A trapped particle with a non-parabolic dispersion

(a) A particle in three dimensions has the energy K + 4r², with ħ = 1 and K = p² − 24/√(1 + p²), where p is the size of its momentum. Enclose its lowest level with angular momentum ℓ = 2, written 4E₀.
(b) As in (a), with K = 8p² − 24/√(1 + p²).
(c) As in (a), with K = 16p² − 24/√(1 + p²).

Bounds are rounded outwards (lower ones down, upper ones up). Gaps and percentages come from the rounded numbers as printed.

(a) In momentum space the trap acts as the kinetic energy and K as the potential. Renaming p as r and dividing by 4 gives H = −∇² + V. Here V = r²/4 − 6/√(1 + r²). Writing ψ = r²Yf(r), with Y a spherical harmonic, makes f a radial function in 7 dimensions, with ∇²f = f″ + 6f′/r and weight r⁶. Put y = 1/√(1 + r²) ∈ (0, 1], so that y′ = −ry³, r² = 1/y² − 1 and V = 1/(4y²) − 1/4 − 6y.

For real W(r), integrating ‖f′ + Wf‖² by parts gives H = A†A + U, with A = d/dr + W and U = V + div W − W², where div W = W′ + 6W/r. As A†A ≥ 0, E₀ ≥ inf U, and a number lies under U if the difference can be written with no negative term.

With W = ary, U = 1/(4y²) − a² − 1/4 + (6a − 6)y + a²y² + ay³, and inf U is largest near a = 1.59. For W = 7ry/4,
  div W = 21y/2 + 7y³/4 and W² = 49/16 − 49y²/16
  U = 1/(4y²) − 53/16 + 9y/2 + 49y²/16 + 7y³/4
  y²(U − 259/400) = 1/4 − 99y²/25 + 9y³/2 + 49y⁴/16 + 7y⁵/4 = (y − 2/5)²(779/500 + 779y/100 + 357y²/80 + 7y³/4) + 9/12500 ≥ 0
so E₀ ≥ 259/400 > 0.64.

Upper bound. The mean energy of any trial state is at least E₀. Take f = φ = y⁵, so that f′/φ = −5ry². Averaging over the normalized φ², ⟨yⁿ⁺²⟩/⟨yⁿ⟩ = (n + 3)/(n + 10) and ⟨y⟩ = 512/(315π) (a ratio of beta functions), so ⟨1/y²⟩ = 8, ⟨y⟩ = 512/(315π), ⟨y²⟩ = 3/10 and ⟨y⁴⟩ = 1/8. Then
  kinetic = ⟨25y² − 25y⁴⟩ = 15/2 − 25/8 = 35/8
  potential = ⟨1/(4y²) − 1/4 − 6y⟩ = 2 − 1/4 − 1024/(105π) = 7/4 − 1024/(105π)
and E₀ ≤ 35/8 + 7/4 − 1024/(105π) < 3.03.

So 0.64 ≤ E₀ ≤ 3.03, a gap of 34% of the height above the bottom of the well (7.05). Numerically (uncertified) E₀ ≈ 1.048. On the same scale the lower bound misses it by 5.8%, and the upper by 28%.

(b) Here V = 2r² − 6/√(1 + r²). Put y = 1/√(1 + r²) ∈ (0, 1], so that y′ = −ry³, r² = 1/y² − 1 and V = 2/y² − 2 − 6y.

With W = ary, U = 2/y² − a² − 2 + (6a − 6)y + a²y² + ay³, and inf U is largest near a = 2.70. For W = 5ry/2,
  div W = 15y + 5y³/2 and W² = 25/4 − 25y²/4
  U = 2/y² − 33/4 + 9y + 25y²/4 + 5y³/2
  y²(U − 27/5) = 2 − 273y²/20 + 9y³ + 25y⁴/4 + 5y⁵/2 = (y − 3/5)²(253/50 + 96y/5 + 37y²/4 + 5y³/2) + (y − 21/50)² + 1/500 ≥ 0
so E₀ ≥ 27/5 = 5.4.

Upper bound. Take f = φ = y⁶, so that f′/φ = −6ry². Averaging over the normalized φ², ⟨yⁿ⁺²⟩/⟨yⁿ⟩ = (n + 5)/(n + 12) and ⟨y⟩ = 4096/(2079π) (a ratio of beta functions), so ⟨1/y²⟩ = 10/3, ⟨y⟩ = 4096/(2079π), ⟨y²⟩ = 5/12 and ⟨y⁴⟩ = 5/24. Then
  kinetic = ⟨36y² − 36y⁴⟩ = 15 − 15/2 = 15/2
  potential = ⟨2/y² − 2 − 6y⟩ = 20/3 − 2 − 8192/(693π) = 14/3 − 8192/(693π)
and E₀ ≤ 15/2 + 14/3 − 8192/(693π) < 8.5.

So 5.4 ≤ E₀ ≤ 8.5, a gap of 25% of the height above the bottom of the well (12.5). Numerically (uncertified) E₀ ≈ 6.45. On the same scale the lower bound misses it by 8.4%, and the upper by 16%.

(c) Here V = 4r² − 6/√(1 + r²). Put y = 1/√(1 + r²) ∈ (0, 1], so that y′ = −ry³, r² = 1/y² − 1 and V = 4/y² − 4 − 6y.

With W = ary, U = 4/y² − a² − 4 + (6a − 6)y + a²y² + ay³, and inf U is largest near a = 3.34. For W = 3ry,
  div W = 18y + 3y³ and W² = 9 − 9y²
  U = 4/y² − 13 + 12y + 9y² + 3y³
  y²(U − 71/8) = 4 − 175y²/8 + 12y³ + 9y⁴ + 3y⁵ = (y − 2/3)²(1 + 28y + 13y² + 3y³) + (625/72)(y − 16/25)² ≥ 0
so E₀ ≥ 71/8 > 8.8.

Upper bound. Take f = φ = y^(13/2), so that f′/φ = −13ry²/2. Averaging over the normalized φ², ⟨yⁿ⁺²⟩/⟨yⁿ⟩ = (n + 6)/(n + 13) and ⟨y⟩ = 3465π/16384 (a ratio of beta functions), so ⟨1/y²⟩ = 11/4, ⟨y⟩ = 3465π/16384, ⟨y²⟩ = 6/13 and ⟨y⁴⟩ = 16/65. Then
  kinetic = ⟨169y²/4 − 169y⁴/4⟩ = 39/2 − 52/5 = 91/10
  potential = ⟨4/y² − 4 − 6y⟩ = 11 − 4 − 10395π/8192 = 7 − 10395π/8192
and E₀ ≤ 91/10 + 7 − 10395π/8192 < 12.2.

So 8.8 ≤ E₀ ≤ 12.2, a gap of 21% of the height above the bottom of the well (16.2). Numerically (uncertified) E₀ ≈ 10.19. On the same scale the lower bound misses it by 8.6%, and the upper by 12%.